Local energies for a lattice exciton on a graph of seven sites and eleven bonds

The bonds ⟨ij⟩ are 1–2, 1–3, 1–4, 2–4, 2–5, 3–4, 3–5, 4–5, 4–6, 4–7, 6–7. An electron hops with amplitude −t and a hole with −t′. They have energy U on the same site and V on bonded sites. Enclose the lowest eigenvalue E₀ for
  (a) t = 1 on 4–6, 4–7, 6–7 and 2 elsewhere; t′ = 4; U = −3; V = 0
  (b) t = 2; t′ = 2 on 1–4, 2–4, 3–4, 4–5 and 4 elsewhere; U = −6; V = −1

Bounds are rounded outwards (lower ones down, upper ones up). Percentages come from the rounded numbers as printed.

(a) Let ψ depend on the particles' sites, in the order named. No off-diagonal element is positive, so by Perron–Frobenius some ground state is nonnegative and has every symmetry. Up to the site permutations (1 2 5 3), (1 5) and (6 7), the amplitudes (with their weights) are ψ₁ on [1,1] (4), ψ₂ on [1,2] (8), ψ₃ on [1,4] (4), ψ₄ on [1,5] (4), ψ₅ on [1,6] (8), ψ₆ on [4,1] (4), ψ₇ on [4,4] (1), ψ₈ on [4,6] (2), ψ₉ on [6,1] (8), ψ₁₀ on [6,4] (2), ψ₁₁ on [6,6] (2), ψ₁₂ on [6,7] (2). The weight w counts the configurations that share an amplitude. H is symmetric for the squared norm Σ wψ², and ⟨H⟩ = Σ wψ(Hψ)/Σ wψ². On the amplitudes, H acts as
  (Hψ)₁ = −3ψ₁ − 12ψ₂ − 4ψ₃ − 2ψ₆
  (Hψ)₂ = −6ψ₁ − 4ψ₃ − 6ψ₄ − 2ψ₆
  (Hψ)₃ = −4ψ₁ − 8ψ₂ − 4ψ₃ − 4ψ₄ − 8ψ₅ − 2ψ₇
  (Hψ)₄ = −12ψ₂ − 4ψ₃ − 2ψ₆
  (Hψ)₅ = −4ψ₃ − 8ψ₅ − 2ψ₈
  (Hψ)₆ = −2ψ₁ − 4ψ₂ − 2ψ₄ − 8ψ₆ − 4ψ₇ − 2ψ₉
  (Hψ)₇ = −8ψ₃ − 16ψ₆ − 3ψ₇ − 8ψ₈ − 2ψ₁₀
  (Hψ)₈ = −8ψ₅ − 4ψ₇ − 4ψ₈ − ψ₁₁ − ψ₁₂
  (Hψ)₉ = −ψ₆ − 9ψ₉ − 4ψ₁₀
  (Hψ)₁₀ = −ψ₇ − 16ψ₉ − ψ₁₀ − 4ψ₁₁ − 4ψ₁₂
  (Hψ)₁₁ = −ψ₈ − 4ψ₁₀ − 3ψ₁₁ − 5ψ₁₂
  (Hψ)₁₂ = −ψ₈ − 4ψ₁₀ − 5ψ₁₁
The row sums are −21, −18, −30, −18, −14, −22, −37, −18, −14, −26, −13, −10, so E₀ ≥ −37 (Gershgorin).

For any positive ψ, the lowest level is a weighted average of the entry-by-entry ratios Hψ/ψ, as the overlap of ψ with that nonnegative ground state shows. So the least ratio is a lower bound (Barta), while ⟨H⟩ is an upper bound. ψ = (3, 3, 4, 3, 2, 3, 5, 2, 1, 2, 1, 1) gives Hψ = (−67, −58, −90, −58, −36, −70, −115, −46, −20, −31, −18, −15), with ratios of about −22.33, −19.33, −22.5, −19.33, −18, −23.33, −23, −23, −20, −15.5, −18, −15. The least gives E₀ ≥ −70/3 ≥ −23.3334, and ⟨H⟩ = (−804 − 1392 − 1440 − 696 − 576 − 840 − 575 − 184 − 160 − 124 − 36 − 30)/(36 + 72 + 64 + 36 + 32 + 36 + 25 + 8 + 8 + 8 + 2 + 2) = −6857/329 ≤ −20.8419.

ψ = (9, 8, 12, 8, 5, 11, 19, 7, 3, 5, 2, 2) gives Hψ = (−193, −172, −258, −166, −102, −236, −395, −148, −58, −88, −43, −37), with ratios of about −21.44, −21.5, −21.5, −20.75, −20.4, −21.45, −20.79, −21.14, −19.33, −17.6, −21.5, −18.5. The least gives E₀ ≥ −43/2 = −21.5, and ⟨H⟩ = (−6948 − 11008 − 12384 − 5312 − 4080 − 10384 − 7505 − 2072 − 1392 − 880 − 172 − 148)/(324 + 512 + 576 + 256 + 200 + 484 + 361 + 98 + 72 + 50 + 8 + 8) ≤ −21.1207.

Hence −21.5 ≤ E₀ ≤ −21.1207, a gap of 2.1% of the trial energy's depth below the best unsymmetrized configuration (at −3). Numerically (uncertified) E₀ ≈ −21.1759, so the lower bound has 85% of the slack.

(b) Now
  (Hψ)₁ = −6ψ₁ − 12ψ₂ − 2ψ₃ − 2ψ₆
  (Hψ)₂ = −6ψ₁ − ψ₂ − 2ψ₃ − 6ψ₄ − 2ψ₆
  (Hψ)₃ = −2ψ₁ − 4ψ₂ − 5ψ₃ − 2ψ₄ − 8ψ₅ − 2ψ₇
  (Hψ)₄ = −12ψ₂ − 2ψ₃ − 2ψ₆
  (Hψ)₅ = −4ψ₃ − 8ψ₅ − 2ψ₈
  (Hψ)₆ = −2ψ₁ − 4ψ₂ − 2ψ₄ − 9ψ₆ − 2ψ₇ − 4ψ₉
  (Hψ)₇ = −8ψ₃ − 8ψ₆ − 6ψ₇ − 8ψ₈ − 4ψ₁₀
  (Hψ)₈ = −8ψ₅ − 4ψ₇ − 5ψ₈ − 2ψ₁₁ − 2ψ₁₂
  (Hψ)₉ = −2ψ₆ − 10ψ₉ − 2ψ₁₀
  (Hψ)₁₀ = −2ψ₇ − 8ψ₉ − 3ψ₁₀ − 4ψ₁₁ − 4ψ₁₂
  (Hψ)₁₁ = −2ψ₈ − 4ψ₁₀ − 6ψ₁₁ − 6ψ₁₂
  (Hψ)₁₂ = −2ψ₈ − 4ψ₁₀ − 6ψ₁₁ − ψ₁₂
The row sums are −22, −17, −23, −16, −14, −23, −34, −21, −14, −21, −18, −13, so E₀ ≥ −34.

ψ = (3, 2, 2, 2, 1, 3, 4, 2, 1, 2, 2, 2) gives Hψ = (−52, −42, −44, −34, −20, −57, −88, −42, −20, −38, −36, −26), with ratios of about −17.33, −21, −22, −17, −20, −19, −22, −21, −20, −19, −18, −13. The least gives E₀ ≥ −22, and ⟨H⟩ = (−624 − 672 − 352 − 272 − 160 − 684 − 352 − 168 − 160 − 152 − 144 − 104)/(36 + 32 + 16 + 16 + 8 + 36 + 16 + 8 + 8 + 8 + 8 + 8) = −19.22.

ψ = (10, 8, 10, 7, 5, 11, 20, 10, 4, 7, 6, 5) gives Hψ = (−198, −152, −196, −138, −100, −221, −396, −192, −76, −137, −114, −89), with ratios of about −19.8, −19, −19.6, −19.71, −20, −20.09, −19.8, −19.2, −19, −19.57, −19, −17.8. The least gives E₀ ≥ −221/11 ≥ −20.0910, and ⟨H⟩ = (−7920 − 9728 − 7840 − 3864 − 4000 − 9724 − 7920 − 3840 − 2432 − 1918 − 1368 − 890)/(400 + 512 + 400 + 196 + 200 + 484 + 400 + 200 + 128 + 98 + 72 + 50) ≤ −19.5681.

Hence −20.0910 ≤ E₀ ≤ −19.5681, a gap of 3.9% of the trial energy's depth below the best unsymmetrized configuration (at −6). Numerically E₀ ≈ −19.5842, so the lower bound has 97% of the slack.